Free energy of the spin-½ transverse-field Ising ferromagnet on the triangular lattice at T = 3

The infinite triangular lattice has a site at each integer (x,y). Bonds join sites that differ by (1,0), (0,1) or (1,−1). Each site has Pauli matrices X, Y, Z, and H is the sum of −XᵢXⱼ over bonds and −Zᵢ over sites. Bound f = −T ln tr e^(−H/T) per site.

Bounds are rounded outwards (lower ones down, upper ones up). Gaps and their scale Δ come from the printed numbers, and Δ is rounded up.

Cover the lattice with copies of a tile of N sites. The product of their Gibbs states gives Nf ≤ −T ln tr e^(−H_tile/T) + ⟨cut bonds⟩ (Gibbs–Bogoliubov). For a lower bound, put bonds related by H's symmetries in one class, and divide each coupling in the tile by the share of its class that the tiles keep. H is then the mean of that tiling's symmetric images, and as f is concave in H, Nf is at least the scaled tile's free energy.

The tile 1 = (0,−1), 2 = (0,0), repeated by (1,0) and (0,2), has these levels.
even number of ↓: on ↑↑, ↓↓, [−2, −1; −1, 2] gives −√5, √5
odd number of ↓: on ↑↓, ↓↑, [0, −1; −1, 0] gives −1, 1
The trace is e^(0.74536) + e^(1/3) + e^(−1/3) + e^(−0.7454) ≈ 4.6939, and the cut bonds average zero, so f ≤ −2.3193. Scaling 1–2 by 6 makes the trace e^(2.108) + e^(2) + e^(−2) + e^(−2.11) ≈ 15.88, so f ≥ −4.1476.

The tile 1 = (0,0), 2 = (1,0), 3 = (0,1), repeated by (3,0) and (1,1), has these levels.
even number of ↓: on ↑↑↑, ↑↓↓, ↓↑↓, ↓↓↑, [−3, −1, −1, −1; −1, 1, −1, −1; −1, −1, 1, −1; −1, −1, −1, 1] gives −4, 0, 2 (×2)
odd number of ↓: on ↑↑↓, ↑↓↑, ↓↑↑, ↓↓↓, [−1, −1, −1, −1; −1, −1, −1, −1; −1, −1, −1, −1; −1, −1, −1, 3] gives −2√3, 0 (×2), 2√3
The trace is e^(4/3) + e^(1.1547) + 3 + 2e^(−2/3) + e^(−1.155) ≈ 11.309, so f ≤ −2.4255. Scaling 1–2, 1–3, 2–3 by 3 makes the trace e^(3.09717) + e^(3.07037) + e^(−0.431) + 2e^(−2/3) + 2e^(−4/3) + e^(−1.737) ≈ 46.065, so f ≥ −3.8301.

The tile 1 = (0,−1), 2 = (1,−1), 3 = (−1,0), 4 = (0,0), repeated by (2,0) and (0,2), has these levels.
even number of ↓: the characteristic polynomial has the factor E³ + E² − 29E + 3, and the levels are −5.955, −√5, −1, 0.104, 1 (×2), √5, 4.851
odd number of ↓: the characteristic polynomial has the factor E³ + 3E² − 21E − 31, and the levels are −5.723, −√5, −1.335, −1, 1, √5, 3, 4.058
With them unrounded, the trace is e^(1.98) + e^(1.91) + 2e^(0.75) + e^(0.44) + 2e^(1/3) + … ≈ 27.47, so f ≤ −2.4848. Scaling 1–2, 1–3, 1–4, 2–4, 3–4 by 12/5 makes the trace e^(4.12) + e^(4.11) + e^(1.06) + e^(1.04) + e^(0.81) + … ≈ 136.8, so f ≥ −3.6889.

These are the bounds from the most compact tiles found, with times that leave out that search.
N | bonds kept | f ≥ | f ≤ | time
2 | 1 of 6 | −4.1476 | −2.3193 | <0.01 s
3 | 3 of 9 | −3.8301 | −2.4255 | <0.01 s
4 | 5 of 12 | −3.6889 | −2.4848 | 0.01 s
5 | 7 of 15 | −3.6089 | −2.5217 | <0.01 s
6 | 9 of 18 | −3.5562 | −2.5467 | 0.01 s
7 | 12 of 21 | −3.4916 | −2.6106 | 0.02 s
8 | 14 of 24 | −3.4730 | −2.6198 | 0.03 s
9 | 16 of 27 | −3.4588 | −2.6270 | 0.1 s
10 | 19 of 30 | −3.4197 | −2.6651 | 0.4 s

Now order the sites by y, then x. Give each a shield, a few earlier sites, and let h be its bonds to earlier sites plus its field. By strong subadditivity, f is at least the mean over sites of ⟨h⟩ − T[S(site and shield) − S(shield)]. Each term alone is at least −T ln λmax(R), where R is e^(−h/T) traced over the site.
(0,0) has the earlier neighbours (−1,0), (1,−1), (0,−1), and R has eigenvalues 2.226 (×6), 3.218 (×2). Its shield then grows by (2,−1), (3,−1).
So −3 ln(3.218) gives f ≥ −3.51. The Markov entropy decomposition instead minimizes that mean over density matrices that agree wherever their images under H's symmetries overlap, with shields grown to k sites. Its gap to the best tiling's f ≤ −2.6651 is given relative to Δ = 1.13, the most that the best lower bound lets f lie below −T ln 2.
k | unknown averages | f ≥ | gap/Δ | time
3 | 27 | −3.2784 | 54% | 0.07 s
4 | 198 | −3.2093 | 48% | 0.3 s
5 | 904 | −3.2038 | 48% | 8 s

These are some uncertified averages in the density matrices that attain those bounds, with a dash where none of them holds the sites.
average | k = 3 | k = 4 | k = 5
⟨XX⟩ on (0,0), (1,0) | 0.752 | 0.787 | 0.790
⟨Z⟩ on (0,0) | 0.182 | 0.183 | 0.178
⟨XX⟩ on (0,0), (2,−1) | 0.966 | 0.795 | 0.789
⟨XX⟩ on (−1,0), (2,−1) | – | 0.867 | 0.790
⟨XX⟩ on (0,−1), (2,−1) | – | 0.894 | 0.965

With translations as the only lattice symmetry, k = 4 gives −3.2206. For comparison, the high-temperature series −T ln 2 − 2T⁻¹ − 2T⁻² − (5/3)T⁻³ is no bound. It is set beside the bounds on f here.
T | k = 4 ≥ | tiles ≤ | series
12 | −8.509 | −8.445 | −8.499
6 | −4.602 | −4.428 | −4.555
3 | −3.210 | −2.665 | −3.030
3/2 | −3.085 | −2.171 | −3.756
3/4 | −3.084 | −2.094 | −10.693